Exact dimer ground states of a spin-½ chain with two dimers per cell

Each cell n ∈ ℤ has spins aₙ, bₙ, cₙ and dₙ of length ½ (ħ = 1), in that order. With Tₙ = aₙ + bₙ and Uₙ = cₙ + dₙ,

H = D + λV, D = Σₙ [0.5 Tₙ² + Uₙ²], V = Σₙ [cₙ·Tₙ₊₁ + dₙ·Tₙ₊₁ + cₙ·Tₙ + bₙ·Uₙ].

Singlets on these dimers have energy 0. Bracket the range −λ₋ ≤ λ ≤ λ₊ in which no state is lower.

Bounds are rounded outwards (lower ones down, upper ones up). Percentages come from the printed bounds.

If C is a spin, or a sum of spins, outside a dimer of total spin T, and has length at most ℓ, then −r T²/2 ≤ C·T ≤ ℓ T²/2, with r = 1 for ℓ = ½ and ℓ + 1 otherwise, the triplet being the worst case. H ≥ 0 as long as each dimer's term in D pays for its terms in λV.

For λ > 0, the terms of V, grouped by dimer, obey (cₙ₋₁ + dₙ₋₁ + cₙ)·Tₙ ≥ −(5/2) Tₙ²/2 and bₙ·Uₙ ≥ −Uₙ²/2, so λ₊ ≥ 2/5. H is also the sum of the translates of

0.5 T₂² + 0.6 U₁² + 0.4 U₂² + λ[c₁·T₂ + d₁·T₂ + c₂·T₂ + b₂·U₂],

which on c₁…d₂ first turns negative at |λ| = 0.8985 for total spin 0, 0.8963 for 1 and 1.9089 for 2 (and no sooner for any other), so λ₊ ≥ 0.896.

Any state with ⟨λV⟩ < 0 wins once |λ| > ⟨D⟩/|⟨V⟩|. Trial states that gained little or nothing are left out. As a product state that repeats every cell, couple b₁ with c₁ to a singlet, so that ⟨b₁·c₁⟩ = −3/4; likewise d₁ with a₂. Per cell this has ⟨D⟩ = 9/4 and ⟨V⟩ = −9/4, so λ₊ ≤ 1. Matrix-product states of bond dimension χ give λ₊ ≤ 2.6633/2.8011 ≤ 0.9509 (χ = 4) and 2.4897/2.6744 ≤ 0.931 (χ = 8). The shares printed above for c₁…d₂ are rounded, so its optimized bound below is higher. Sharing each term among its copies in a cluster, equally or optimally, gives these lower bounds on λ₊:

best cluster tried of each length | equal shares | optimized | short of 0.931 by | time
c₁…d₂ | 0.843 | 0.897 | 3.7% | 0.03 s
b₁…d₂ | 0.802 | 0.908 | 2.5% | 0.04 s
c₁…b₃ | 0.720 | 0.911 | 2.1% | 0.06 s
b₁…b₃ | 0.8639 | 0.9222 | 0.95% | 0.1 s
c₁…d₃ | 0.839 | 0.9256 | 0.58% | 0.2 s
b₁…d₃ | 0.863 | 0.9256 | 0.58% | 0.7 s
c₁…b₄ | 0.796 | 0.9274 | 0.39% | 3 s

So 0.9274 ≤ λ₊ ≤ 0.931. The lower bound comes from the row c₁…b₄, and the upper from the state with χ = 8, by separate certificates that are not printed.

For λ < 0, the terms of −V, grouped by dimer, obey −(cₙ₋₁ + dₙ₋₁ + cₙ)·Tₙ ≥ −(3/2) Tₙ²/2 and −bₙ·Uₙ ≥ −(1/2) Uₙ²/2, so λ₋ ≥ 2/3. H is also the sum of the translates of

0.25 T₁² + 0.25 T₂² + U₁² + λ[c₁·T₂ + d₁·T₂ + c₁·T₁ + b₁·U₁],

which on a₁…b₂ first turns negative at |λ| = 4.8418 for total spin 0, 1.8697 for 1, 1.6378 for 2 and 1.5000 for 3, so λ₋ ≥ 1.5.

As a product state that repeats every cell, point a₁, b₁, c₁, d₁ up. Per cell this has ⟨D⟩ = 3 and ⟨V⟩ = 2, so λ₋ ≤ 3/2. So λ₋ = 3/2 exactly.